Bounds from concavity in the infinite-U Hubbard model on the sawtooth chain at n = 1/3

Spin-½ electrons move on an infinite one-dimensional lattice with sites A and B in each cell, and the operators c are projected so that no site is doubly occupied. Each cell's bonds, with the far end's cell offset in brackets, are of two types:
  α (base): A–A(1), with t = 1
  β (teeth): A–B, B–A(1), with t = 2
Coordination numbers are 4 for A, and 2 for B.

  H = −Σ_bonds t T_ij,

with T_ij = Σ_σ (c†_iσ c_jσ + h.c.) and n_i = n_i↑ + n_i↓. There are n = 1/3 electrons per site, or 2/3 per cell, and e is the ground-state energy per site. Let x = 2 be the hopping on the β bonds. What do energy bounds at other values of x prove about w = ⟨∂H/∂x⟩ per site, in any ground state at x = 2?

Bounds on e and w are rounded outwards (lower ones down, upper ones up). Gaps come from the printed numbers.

Here w = −⟨T_ij on β bonds⟩, averaged over equivalent terms. The ground state at x = 2 is a trial state at any other x, so e(x) ≤ e(2) + (x − 2)w. A lower bound at a larger x therefore limits w from below, and one at a smaller x from above.

Lower bounds come from Anderson's argument. In a symmetry-averaged state equivalent terms have equal means, so one cell of H − μ Σ n_i has the same mean as any cluster operator h with the same total coefficient for each type of term. That mean is at least the lowest level of h over all particle numbers. The coefficients are optimized on the sites A0 B0 A1 B1 A2, and then on A0 B0 A1 B1 A2 B2 A3 B3 A4, there with T_ij and S_i·S_j allowed on further pairs (S_i the spin at i), in 2 s a point. Sites are named by position, so B1 is site B of cell 1. Upper bounds are from matrix-product states of bond dimension up to 56. The gap between the two is given relative to the energy that the upper bound gains over uncorrelated sites, filled at random. These have energy 0.

At x = 2, with sites numbered from 1 as listed, the coefficients on five sites, at μ = −2.54, round to
  h = −(T_13 + T_35)/2 − 1.09(T_12 + T_45)/2 − 2.91(T_23 + T_34)/2 + 0.88(n_1 + n_5)/2 + 1.66 n_3 + 2.54(n_2 + n_4)/2.
With 0, 1, 2, … electrons the lowest levels are about 0.00, −1.104, −1.103, −0.30, 1.31, 5.08. The proved minimum gives e ≥ [−1.1040 − 2.54 × 2/3]/2 ≥ −1.399.

At x = 4, the coefficients on five sites, at μ = −4.85, round to
  h = −(T_13 + T_35)/2 − 2.42(T_12 + T_45)/2 − 5.58(T_23 + T_34)/2 + 1.64(n_1 + n_5)/2 + 3.21 n_3 + 4.85(n_2 + n_4)/2.
The levels are about 0.00, −1.854, −1.852, −0.51, 2.63, 9.70. The proved minimum gives e ≥ [−1.8538 − 4.85 × 2/3]/2 ≥ −2.544. A separate certificate, not shown, has less rounded coefficients, and its own minimum over all particle numbers gives −2.543.

The table's other lower bounds, including all those on 9 sites, come from separate certificates that are not shown. Unless stated otherwise, what follows uses the better lower bound in each row.
x | lower bound, 5 sites | lower bound, 9 sites | upper bound | gap
0 | −0.354 | −0.334 | – | –
0.5 | −0.571 | −0.530 | – | –
1 | −0.838 | −0.789 | −0.765 | 3.1%
1.5 | −1.116 | −1.061 | – | –
2 | −1.399 | −1.337 | −1.301 | 2.8%
3 | −1.970 | −1.894 | – | –
4 | −2.543 | −2.454 | −2.394 | 2.5%
6 | −3.695 | −3.576 | – | –
8 | −4.847 | −4.700 | – | –

The chords from x = 2 are:
  to 0: w ≤ (−1.301 + 0.334)/2 ≤ −0.483
  to 0.5: w ≤ (−1.301 + 0.530)/1.5 ≤ −0.514
  to 1: w ≤ (−1.301 + 0.789) ≤ −0.512
  to 1.5: w ≤ (−1.301 + 1.061)/0.5 ≤ −0.480
  to 3: w ≥ (−1.894 + 1.301) ≥ −0.593
  to 4: w ≥ (−2.454 + 1.301)/2 ≥ −0.577
  to 6: w ≥ (−3.576 + 1.301)/4 ≥ −0.569
  to 8: w ≥ (−4.700 + 1.301)/6 ≥ −0.567
So −0.567 ≤ w ≤ −0.514, from x = 8 and 0.5. The trial state has −0.543 (uncertified). With five sites the range is −0.591 to −0.486. The short chord to 3 is not the best, and over so small a step the gap 0.036 amounts to 0.036 in w.

At x = 1 the best chords go to 8 and 0.5: w ≥ (−4.700 + 0.765)/7 ≥ −0.563 and w ≤ (−0.765 + 0.530)/0.5 ≤ −0.470, against −0.525 in the trial state.
At x = 4 the best chords go to 8 and 1: w ≥ (−4.700 + 2.394)/4 ≥ −0.577 and w ≤ (−2.394 + 0.789)/3 ≤ −0.535, against −0.549 in the trial state.
These two ranges overlap, so they do not prove that w changes at all. Concavity also fills in the table: e(2.5) is at least the average of −1.337 and −1.894, so at least −1.616, and at most −1.301 + 0.5 × (−0.514) ≤ −1.558.